Three electrons on a ring with a barrier

Three electrons (ħ = m = 1) move in the continuum on a ring of circumference 4, with −2 ≤ x ≤ 2, in the potential v(x) = χ[−0.5, 0.5], where χ is 1 on its interval and 0 elsewhere. They have the softened Coulomb repulsion w(r) = 2/√(r² + 1) along the chord r = (4/π)|sin(πΔx/4)|. E is the lowest doublet without flux. What does a flux Φ of half a quantum do?

Bounds, including those on w and one-electron levels, are rounded outwards (lower ones down, upper ones up). Tabulated gaps come from the printed numbers.

The lowest one-electron levels are:
Φ | orbital | free wavenumber | energy to first order in v | certified at least
0 | 1 | 0 | 0 + 0.250 | 0.175
0 | 2, 3 | ±(1/2)π | 1.234 + 0.250 ± 0.159 | 1.315, 1.675
0 | 4, 5 | ±π | 4.935 + 0.250 ± 0 | 5.174, 5.215
½ | 1, 2 | ±(1/4)π | 0.308 + 0.250 ± 0.225 | 0.330, 0.715
½ | 3, 4 | ±(3/4)π | 2.776 + 0.250 ± 0.075 | 2.938, 3.147
Dropping w gives E ≥ 2 × 0.175 + 1.315 = 1.665, and w ≥ w(4/π) ≥ 1.235 for each of three pairs raises that to 5.370.

A preliminary trial state gives E ≤ 6.14. Bazley's inequality w ≥ P[P(w + c)⁻¹P]⁻¹P − c holds for any projection P and shift c > 0. If P keeps the orbital products with energy under the cutoff 6.14 + 3c, all others stay at or above 6.14, and a finite matrix gives the bound. Projected singly, the pairs in the orbitals (1,1,2), even or odd under exchange, would trade means for harmonic means:
pair | number | ⟨w⟩ | 1/⟨1/(w + 0.5)⟩ − 0.5
(1,1) even | 1 | 1.578 | 1.544
(1,2) odd | 1.5 | 1.554 − 0.187 ≈ 1.367 | 1.355
(1,2) even | 0.5 | 1.554 + 0.187 ≈ 1.741 | 1.718
First order is about 1.665 + 1.578 + 1.5 × 1.367 + 0.5 × 1.741 ≈ 6.164. The cutoff 7.64 keeps 18 doublets and gives 6.133. The best trial state's main configurations in the first eight orbitals have these uncertified weights.
orbitals | energy | in that matrix's lowest state | in the best trial state
(1,1,2) | 2 × 0.175 + 1.315 = 1.665 | 0.9903 | 0.9900
(1,2,3) | 0.175 + 1.315 + 1.675 = 3.165 | 0.0055 | 0.0057
(2,3,3) | 1.315 + 2 × 1.675 = 4.665 | 0.0023 | 0.0024
(1,2,5) | 0.175 + 1.315 + 5.215 = 6.705 | 0.0009 | 0.0009
(1,3,4) | 0.175 + 1.675 + 5.174 = 7.024 | 0.0007 | 0.0007
(1,1,4) | 2 × 0.175 + 5.174 = 5.524 | 0.0003 | 0.0003
all others | – | under 0.0005 | under 0.0005

Rayleigh–Ritz gives upper bounds, and gaps are relative to w's effect, 4.47.
c | cutoff | states | lower | upper | gap | time
0.5 | 7.64 | 18 | 6.1335 | 6.1358 | 0.051% | 20 ms
3 | 15.14 | 56 | 6.13509 | 6.13538 | 0.0065% | 30 ms
7 | 27.14 | 144 | 6.135274 | 6.135299 | 0.00056% | 40 ms
15 | 51.14 | 346 | 6.135277 | 6.135297 | 0.00045% | 80 ms
So 6.135277 ≤ E ≤ 6.135297. Even without w, the enclosures of the orbital energies would leave a gap of 1.7×10⁻⁵. The trial state has ⟨Σw⟩ ≈ 4.44 and largest natural occupations 1.992, 0.999, 0.007, 0.001.

The same method encloses the other states.
state | bound without w | main orbitals and weight | lower | upper | minus E
lowest quartet at Φ = 0 | 3.165 | (1,2,3), over 99% | 7.411457 | 7.411481 | [1.276160, 1.276204]
lowest doublet at Φ = ½ | 1.375 | (1,1,2), 99% | 5.851086 | 5.851104 | [−0.284211, −0.284173]
lowest quartet at Φ = ½ | 3.983 | (1,2,3), over 99% | 8.228220 | 8.228248 | [2.092923, 2.092971]
The flux lowers the ground state by between 0.284173 and 0.284211. The ground state is a doublet at both fluxes.

Other repulsions give:
w | ground state at Φ = 0 | at Φ = ½ | shift
0.2/√(r² + 1) | doublet [2.11548, 2.11551] | doublet [1.82628, 1.82630] | [−0.28923, −0.28918]
0.5/√(r² + 1) | doublet [2.78854, 2.78856] | doublet [2.50007, 2.50009] | [−0.28849, −0.28845]
1/√(r² + 1) | doublet [3.90739, 3.90742] | doublet [3.62028, 3.62031] | [−0.28714, −0.28708]
3/√(r² + 1) | doublet [8.35164, 8.35167] | doublet [8.07036, 8.07038] | [−0.28131, −0.28126]